Two-mode Rabi model with a Stark term and a Kerr term: which of two sectors lies lower

A doublet (σz = ±1, σ₊ = σ₋† = |↑⟩⟨↓|) couples to untruncated oscillators a and b. In units of a's quantum,
H = a†a + b†b + 1.5σz + 0.25σz a†a + 0.2a†²a² + 0.1(ab + a†b†)(σ₊ + σ₋).
E₁ is the lowest energy among the states that H connects to |0,0,↓⟩ (no quanta in a, none in b), and E₂ the same for |0,1,↓⟩. Enclose E₂ − E₁.

Bounds are rounded outwards (lower ones down, upper ones up), and pivots are rounded down. Gaps come from the printed numbers.

First sector. abσ₊ annihilates |0,0,↓⟩, and a†b†σ₊ and a†b†σ₋ alternately generate |0,0,↓⟩, |1,1,↑⟩, |2,2,↓⟩, |3,3,↑⟩, |4,4,↓⟩, …. In this chain d(n) = ⟨n|H|n⟩ and β(n) = ⟨n−1|H|n⟩², counting sites from 0.
|2j,2j,↓⟩: d(2j) = 2j + 2j − 1.5 − 0.25(2j) + 0.2(2j)(2j−1) = 0.8j² + 3.1j − 1.5, β(2j) = 0.01(2j)².
|2j+1,2j+1,↑⟩: d(2j+1) = (2j+1) + (2j+1) + 1.5 + 0.25(2j+1) + 0.2(2j+1)(2j) = 0.8j² + 4.9j + 3.75, β(2j+1) = 0.01(2j+1)².
Thus d = −1.5, 3.75, 2.4, 9.45, 7.9, 16.75, 15, 25.65, … and β = 0, 0.01, 0.04, 0.09, 0.16, 0.25, 0.36, 0.49, ….

Second sector. abσ₊ annihilates |0,1,↓⟩, and a†b†σ₊ and a†b†σ₋ alternately generate |0,1,↓⟩, |1,2,↑⟩, |2,3,↓⟩, |3,4,↑⟩, |4,5,↓⟩, ….
|2j,2j+1,↓⟩: d(2j) = 2j + (2j+1) − 1.5 − 0.25(2j) + 0.2(2j)(2j−1) = 0.8j² + 3.1j − 0.5, β(2j) = 0.01(2j+1)(2j).
|2j+1,2j+2,↑⟩: d(2j+1) = (2j+1) + (2j+2) + 1.5 + 0.25(2j+1) + 0.2(2j+1)(2j) = 0.8j² + 4.9j + 4.75, β(2j+1) = 0.01(2j+2)(2j+1).
Thus d = −0.5, 4.75, 3.4, 10.45, 8.9, 17.75, 16, 26.65, … and β = 0, 0.02, 0.06, 0.12, 0.2, 0.3, 0.42, 0.56, ….

In the first sector, ψ = (50, −1) has Σψ² = 2501 and Σdψ² = −3750 + 3.75 = −3746.25, and the links subtract 2(50√0.01) ≥ 10, so ⟨H⟩ ≤ (−3746.25 − 10)/2501 ≤ −1.501. For any weight q > 0, a link can lower the energy by at most qψ(n)² + (β/q)ψ(n−1)², by a completed square. So H ≥ diag R, with R(n) = d(n) − q(n) − β(n+1)/q(n+1) and q(0) = 0. In the second sector, q(2j) = 1.25(2j+1) and q(2j+1) = 2.5(2j+2) give, for n ≥ 1,
R(2j) = 0.8j² + 3.1j − 0.5 − 1.25(2j+1) − 0.004(2j+1) = 0.8j² + 0.592j − 1.754,
R(2j+1) = 0.8j² + 4.9j + 4.75 − 2.5(2j+2) − 0.008(2j+2) = 0.8j² − 0.116j − 0.266.
Beyond site 3, R(n) ≥ R(4) = 2.63 ≥ x = −0.505, so there the pivots of H − x, eliminated inwards by p(n) = d(n) − x − β(n+1)/p(n+1), are at least q(n). From q(4) = 6.25, rounding down:
p(3): 10.955 − 0.2/6.25 → 10.923
p(2): 3.905 − 0.12/10.923 → 3.894
p(1): 5.255 − 0.06/3.894 → 5.239
p(0): 0.005 − 0.02/5.239 → 0.001
All are positive, so E₂ ≥ −0.505 > −1.501 ≥ E₁.

Conversely, for E₂, ψ = (50, −1) has Σψ² = 2501 and Σdψ² = −1250 + 4.75 = −1245.25, and the links subtract 2(50√0.02) ≥ 14.1, so ⟨H⟩ ≤ (−1245.25 − 14.1)/2501 ≤ −0.503. For E₁, q(2j) = 1.6(2j) and q(2j+1) = 3.2(2j+1) give
R(2j) = 0.8j² + 3.1j − 1.5 − 1.6(2j) − 0.003125(2j+1) = 0.8j² − 0.10625j − 1.503125,
R(2j+1) = 0.8j² + 4.9j + 3.75 − 3.2(2j+1) − 0.00625(2j+2) = 0.8j² − 1.5125j + 0.5375.
Beyond site 3, R(n) ≥ R(5) = 0.7125 ≥ x = −1.503, and from q(4) = 6.4:
p(3): 10.953 − 0.16/6.4 → 10.928
p(2): 3.903 − 0.09/10.928 → 3.894
p(1): 5.253 − 0.04/3.894 → 5.242
p(0): 0.003 − 0.01/5.242 → 0.001
Hence 0.996 ≤ E₂ − E₁ ≤ −0.503 + 1.503 = 1.

With more digits, and the two gaps' sum relative to the splitting of about 0.998:
last site kept | E₁ | E₂ | both gaps/splitting | decided | time
1 | [−1.5019087, −1.5019040] | [−0.503819, −0.503806] | 1.8e-5 | yes | 7 ms
2 | [−1.5019078029, −1.5019077938] | [−0.503817959, −0.503817924] | 4.4e-8 | yes | 8 ms
3 | [−1.5019078018, −1.5019078017] | [−0.5038179561, −0.5038179559] | 3.0e-10 | yes | 8 ms
So 0.9980898456 ≤ E₂ − E₁ ≤ 0.9980898459 from the last row, against 1 without the coupling. The last row's upper states have ⟨a†a⟩ ≈ 3.66e-4, ⟨b†b⟩ ≈ 3.66e-4 and ⟨σz⟩ ≈ −0.999, against ⟨a†a⟩ ≈ 7.34e-4, ⟨b†b⟩ ≈ 1.00 and ⟨σz⟩ ≈ −0.999 (uncertified).

With the couplings scaled by λ:
λ | E₂ − E₁
0.25 | [0.9998, 0.9999]
0.5 | [0.9995, 0.9996]
0.75 | [0.9989, 0.9990]
1 | [0.9980, 0.9981]
1.25 | [0.9970, 0.9971]
1.5 | [0.9956, 0.9957]
2 | [0.9922, 0.9923]